Gap of a frustration-free condensate with 3 modes

N bosons with annihilators a, b, c have the Hamiltonian H/N, where H = 2B₁†B₁ + B₂†B₂ and
B₁ = 4a² − b²
B₂ = ab − 2c²
Bound the least nonzero level Δ as N → ∞.

All bounds are rounded outwards (lower ones down, upper ones up). The percentage width comes from the printed bounds.

H is a sum of positive terms hᵢⱼ, one for each pair of particles. On monomials in the creation operators it acts by differentiation, and is an integer matrix. Two particles: H = [[64,−16], [−16,4]] on a²,b²; H = [[1,−4], [−2,8]] on ab,c²; and H = 0 on any other pair. So a pair term has norm 68.

Upper bounds. A condensate φ on which every B vanishes has zero energy. Move one boson to an eigenvector of the weighted sum of ∇B∇Bᵀ/|φ|². That state is an eigenstate of H/N up to an error of order 1/√N, so each nonzero eigenvalue x is at least Δ. For example, by amplitudes a:b:c,
1:2:1 has [[132,−62,−8], [−62,33,−4], [−8,−4,16]]/6, x(6x² − 181x + 512) = 0, so Δ ≤ 3.1597.

Lower bounds. H² sums products of pair terms that coincide (≥ 0), share one particle (T) or are disjoint (R ≥ 0). If T + tR ≥ κH for n particles and some fixed t, averaging over the n-subsets of N particles gives T + tR(n − 3)/(N − 3) ≥ κH(N − 2)/(n − 2). For large N the left side is at most H², so Δ ≥ κ/(n − 2). For n = 3, κ is the least generalized eigenvalue away from the zero mode. On the classes of connected states on which H acts:
a³,ab²,bc²: H = [[192,−16,0], [−48,6,−4], [0,−4,8]], T = [[24576,−2080,64], [−6240,530,−20], [192,−20,8]], κ² − 129κ + 120 = 0, κ = 0.9370
a²b,ac²,b³: H = [[66,−4,−48], [−4,8,0], [−16,0,12]], T = [[770,−260,−480], [−260,8,192], [−160,64,96]], κ² − 9κ − 120 = 0, κ = (9 − √561)/2
a²c,b²c: H = [[64,−16], [−16,4]], T = [[0,0], [0,0]], κ = 0
abc,c³: H = [[1,−12], [−2,24]], T = [[16,−192], [−32,384]], κ = 16
That proves nothing.
For n = 4, t = 1, κ is the least generalized eigenvalue away from the zero mode. On the classes of connected states on which H acts:
a⁴,a²b²,abc²,b⁴,c⁴: H = [[384,−16,0,0,0], [−96,72,−4,−96,0], [0,−8,9,0,−24], [0,−16,0,24,0], [0,0,−2,0,48]], T + R = [[122880,−6208,64,1536,0], [−37248,3628,−288,−2688,96], [768,−576,80,768,−1152], [1536,−448,64,480,0], [0,16,−96,0,1920]], κ⁴ − 383κ³ + 20604κ² − 211200κ − 2519552 = 0, κ = −6.815
a³b,a²c²,ab³,b²c²: H = [[195,−4,−48,0], [−6,72,0,−16], [−48,0,15,−4], [0,−16,−6,12]], T + R = [[27270,−1032,−6816,256], [−1548,1040,384,−256], [−6816,256,1710,−72], [384,−256,−108,80]], (κ − 2)(77κ² − 11850κ + 147968) = 0, κ = 2
a³c,ab²c,bc³: H = [[192,−16,0], [−48,6,−12], [0,−4,24]], T + R = [[24576,−2080,192], [−6240,562,−252], [192,−84,408]], κ² − 145κ + 2168 = 0, κ = 16.93
a²bc,ac³,b³c: H = [[66,−12,−48], [−4,24,0], [−16,0,12]], T + R = [[802,−972,−480], [−324,408,192], [−160,192,96]], κ² − 25κ + 8 = 0, κ = (25 − √593)/2
That proves nothing.

Lower bounds on Δ as n grows. Knabe's version uses only the n-particle gap ε and the pair term's norm, and the other columns are κ/(n − 2):
n | largest matrix | gap ε of H ≥ | Knabe (ε − 68)/(n − 2) | t = 0 | t = 1 | t = 100 | seconds
3 | 3 | 8.114 | none | fails (≈ −7.3) | fails (≈ −7.3) | fails (≈ −7.3) | 0.01
4 | 5 | 8.577 | none | fails (≈ −4.3) | fails (≈ −3.4) | fails (≈ −0.50) | 0.01
5 | 6 | 9.565 | none | fails (≈ −2.9) | fails (≈ −1.6) | 1.30 | 0.02
7 | 10 | 12.74 | none | fails (≈ −1.4) | 0.0417 | 2.11 | 0.03
10 | 18 | 19.51 | none | fails (≈ −0.43) | 1.07 | 2.84 | 0.03
15 | 36 | 34.24 | none | 0.190 | 1.85 | 3.112 | 0.06
25 | 91 | 68.89 | 0.0386 | 0.465 | 2.56 | 3.1527 | 0.1

So 3.1527 ≤ Δ ≤ 3.1597, a width of 0.22% of the upper bound. A worst state (uncertified) at n = 25, t = 100 has mean composition 16:65:19%, against 17:67:17% (100% in all before rounding) for the best condensate above.